A lower bound from overlapping impurity models for a C₁₄H₁₂ hydrocarbon with two hexagons in the Hubbard model

The molecule is C₁₄H₁₂, with the SMILES C=CC=Cc1cccc2ccccc12. Its 14 carbons, numbered in that order, have one π orbital each, and the 15 bonds are 1–2–…–14, 5–14 and 9–14. The Hamiltonian is H = −t Σ hᵢⱼ + U Σ nᵢ↑nᵢ↓, where hᵢⱼ = Σσ (c†ᵢσ cⱼσ + h.c.) hops along a bond. Here t = 1 and U = 2, so energies are in units of t.

We bound E₀, the lowest energy of this finite lattice model with 14 π electrons, by writing H as small impurity models plus free electrons.

Bounds are rounded outwards (lower ones down, upper ones up). Gaps and their percentages come from the printed numbers.

The Hückel levels are ±2.370, ±1.808, ±1.566, ±1.341, ±1, ±0.841 and ±0.397, so 14 free electrons close a shell below a gap of 0.794. The best determinant found, which breaks spin symmetry with |n↑ − n↓| up to 0.47, gives −11.667 and a matrix-product state of bond dimension 320 gives E₀ ≤ −12.646. The difference, 0.979, serves as the correlation energy.

Let P be the spin-summed density matrix of free electrons at a temperature τ. For τ = 0.5, the best of seven tried for single atoms, the chemical potential is 0.00 and the occupations, each rounded from its full value, are 1.98, 1.95, 1.92, 1.87, 1.76, 1.69, 1.38, 0.62, 0.31, 0.24, 0.13, 0.08, 0.05 and 0.02. In P, atom i is tied to just one other orbital, its bath fᵢ ∝ Σ Pᵢⱼcⱼ over j ≠ i. Since 2n↑n↓ = (n − 1)² + (n − 1), we take from H, for each atom, the two-orbital piece (nᵢ − 1)² − vΣσ(c†ᵢσfᵢσ + h.c.), with fᵢ normalized. What remains has no interaction, and the lowest energies of all the parts add up to a lower bound, although the fᵢ overlap. A piece's lowest energy is 0.5 − √(0.25 + 4v²). Below, fᵢ is row i of 100P, rounded and without its smallest entries; v is tuned; and the slack is the piece's mean in the trial state less its bound.

atom | fᵢ ∝ | v | energy ≥ | slack
1 | 65c₂ − 12c₄ | 0.3 | −0.2811 | 0.057
2 | 65c₁ + 53c₃ − 8c₅ | 0.66 | −0.9116 | 0.055
3 | 58c₄ + 53c₂ − 9c₆ − 7c₁₄ + 3c₈ | 0.39 | −0.4265 | 0.081
4 | 58c₃ + 50c₅ − 12c₁ − 7c₇ − 7c₁₃ − 4c₉ | 0.47 | −0.5648 | 0.074
5 | 52c₆ + 50c₄ + 45c₁₄ − 14c₈ − 8c₂ − 6c₁₂ | 0.51 | −0.6360 | 0.077
6 | 58c₇ + 52c₅ − 14c₉ − 9c₃ − 6c₁₃ + 4c₁₁ | 0.45 | −0.5296 | 0.073
7 | 58c₆ + 58c₈ − 14c₁₄ − 7c₄ − 7c₁₀ + 5c₁₂ | 0.57 | −0.7449 | 0.045
8 | 58c₇ + 51c₉ − 14c₅ − 7c₁₁ + 3c₃ − 3c₁₃ | 0.37 | −0.3931 | 0.083
9 | 51c₈ + 51c₁₀ + 47c₁₄ − 15c₁₂ − 14c₆ − 4c₄ | 0.7 | −0.9867 | 0.048
10 | 59c₁₁ + 51c₉ − 17c₁₃ − 7c₇ | 0.41 | −0.4605 | 0.062
11 | 59c₁₀ + 57c₁₂ − 15c₁₄ − 7c₈ + 4c₆ | 0.53 | −0.6721 | 0.046
12 | 58c₁₃ + 57c₁₁ − 15c₉ − 6c₅ + 5c₇ | 0.45 | −0.5296 | 0.057
13 | 58c₁₂ + 52c₁₄ − 17c₁₀ − 7c₄ − 6c₆ − 3c₈ | 0.48 | −0.5825 | 0.055
14 | 52c₁₃ + 47c₉ + 45c₅ − 15c₁₁ − 14c₇ − 7c₃ | 0.59 | −0.7816 | 0.058

The 14 pieces add up to at least −8.5006. H's one-body matrix less theirs has eigenvalues e = ±1.1330, ±0.6771, ±0.4772, ±0.2833, ±0.0539, ±0.0034 and ±0.0002, and the remainder is Σ e(n − 1) over those orbitals. With 14 electrons Σ e(n − 1) is at least −5.257, so E₀ ≥ −5.257 − 8.5006 = −13.7576. The 14 pieces' slacks add up to 0.871, which is 78% of the 1.1116 between this and the upper bound. The pieces take so much hopping that the gap at the Fermi level shrinks from 0.794 to almost nothing in the remainder.

With P unrounded, τ sets how far the baths reach. A piece can also be a bond with its baths (orthogonalized to it and each other), any one-body terms and tuned shares of U. Each bound is found and verified in about 0.2 s for atoms and 1.1 s for bonds, and gaps are shares of the correlation energy.

τ | neighbours' share of Σ Pᵢⱼ², i ≠ j | E₀ ≥ from 14 atoms | gap | E₀ ≥ from 15 bonds | gap
0.1 | 86% | −14.394 | 179% | −13.155 | 52%
0.2 | 89% | −14.125 | 151% | −13.143 | 51%
0.3 | 92% | −13.898 | 128% | −13.122 | 49%
0.5 | 96% | −13.752 | 113% | −13.044 | 41%
0.7 | 98% | −13.811 | 119% | −13.013 | 37%
1 | 99% | −13.977 | 136% | −13.063 | 43%
2 | 99.9% | −14.288 | 168% | −13.201 | 57%

Without baths, the bounds and gaps are −18.645 (613%) for atoms, −16.760 (420%) for bonds, −14.535 (193%) for triples and −13.433 (80%) for connected sets of four. At best, −13.013 ≤ E₀ ≤ −12.646. At other U, the best of those temperatures give:

U | best determinant | E₀ ≤ | τ | E₀ ≥ from atoms | gap | τ | E₀ ≥ from bonds | gap
0.5 | −16.894 | −16.956 | 0.2 | −17.104 | 239% | 0.1 | −16.989 | 53%
1 | −15.144 | −15.393 | 0.3 | −15.840 | 180% | 0.1 | −15.518 | 50%
4 | −6.969 | −8.643 | 1 | −10.619 | 118% | 1 | −9.254 | 36%
8 | −3.677 | −4.871 | 2 | −6.816 | 163% | 2 | −5.415 | 46%